Two coupled potential curves

(a) A particle on the line with two internal states has H = −d²/dx² + [[V₁, C], [C, V₂]] (ħ²/2m = 1), with V₁ = x² + 2x, V₂ = x² − 4x + 2 and C = x. Enclose its lowest energy E₀.
(b) As in (a), with V₁ = x² + 4x.

Bounds are rounded outwards (lower ones down, upper ones up). Gaps and percentages come from the rounded numbers as printed.

(a) Each channel obeys −d²/dx² ≥ W′ − W² with a W of its own. So with Uᵢ = Vᵢ + Wᵢ′ − Wᵢ², H ≥ E if U₁ > E and (U₁ − E)(U₂ − E) ≥ C² everywhere.

Take W₁ = W₂ = x/2 − 1/2, and E = −5/2. Then
  U₁ − E = 3x²/4 + 5x/2 + 11/4 = (3/4)(x + 5/3)² + 2/3
  U₂ − E = 3x²/4 − 7x/2 + 19/4
  (U₁ − E)(U₂ − E) − C² = 9x⁴/16 − 3x³/4 − 33x²/8 + 9x/4 + 209/16 = (9/16)(x² − 2x/3 − 49/12)² + (7/32)(x − 13/7)² + 5249/1792
so E₀ ≥ −5/2 = −2.5.

Take W₁ = x/5 + 1/10 and W₂ = 9x/10 − 9/5, and E = −8/5. Then
  U₁ − E = 24x²/25 + 49x/25 + 179/100 = (24/25)(x + 49/48)² + 379/480
  U₂ − E = 19x²/100 − 19x/25 + 63/50
  (U₁ − E)(U₂ − E) − C² = 114x⁴/625 − 893x³/2500 − 9399x²/10000 + 2773x/2500 + 11277/5000 = (114/625)(x² − 47x/48 − 37/12)² + (481/48000)(x + 188/481)² + 10001/19240
so E₀ ≥ −8/5 = −1.6.

Upper bound. Put exp(−a(x − bᵢ)²/2) in channel i, with overlap exp(−a(b₁ − b₂)²/4). For a = 1, b₁ = 2 and b₂ = 2, the channels' energies are 1/2 + 1/2 + 8 = 9 and 1/2 + 1/2 − 2 = −1, and their coupling is 2. So E₀ ≤ 4 − √(5² + 4) = 4 − √29 < −1.385.

So −1.600 ≤ E₀ ≤ −1.385, a gap of 22% of the height above the lower adiabatic curve's minimum (0.998). Numerically (uncertified) E₀ ≈ −1.3935. On the same scale the lower bounds −2.500 and −1.600 miss it by 111% and 21%, and the upper by 0.85%.

(b) Take W₁ = W₂ = x/4 + 3/4, and E = −17/4. Then
  U₁ − E = 15x²/16 + 29x/8 + 63/16 = (15/16)(x + 29/15)² + 13/30
  U₂ − E = 15x²/16 − 35x/8 + 95/16
  (U₁ − E)(U₂ − E) − C² = 225x⁴/256 − 45x³/64 − 973x²/128 + 275x/64 + 5985/256 = (x − 7/3)²[(225/256)(x + 29/15)² + 1/16] + (1/8)(x + 17/3)² + 41/36
so E₀ ≥ −17/4 = −4.25.

Take W₁ = 9x/10 + 9/5 and W₂ = x/5 − 1/5, and E = −27/8. Then
  U₁ − E = 19x²/100 + 19x/25 + 207/200 = (19/100)(x + 2)² + 11/40
  U₂ − E = 24x²/25 − 98x/25 + 1107/200
  (U₁ − E)(U₂ − E) − C² = 114x⁴/625 − 19x³/1250 − 38679x²/20000 + 747x/5000 + 229149/40000 = (114/625)(x² − x/24 − 16/3)² + (17/1500)(x + 205/68)² + 29747/68000
so E₀ ≥ −27/8 = −3.375.

For a = 1, b₁ = −2 and b₂ = −2, the channels' energies are 1/2 + 1/2 − 4 = −3 and 1/2 + 1/2 + 14 = 15, and their coupling is −2. So E₀ ≤ 6 − √(9² + 4) = 6 − √85 < −3.2195.

So −3.3750 ≤ E₀ ≤ −3.2195, a gap of 16% of the height above the lower adiabatic curve's minimum (1.00). Numerically (uncertified) E₀ ≈ −3.22362. On the same scale the lower bounds −4.2500 and −3.3750 miss it by 103% and 15%, and the upper by 0.41%.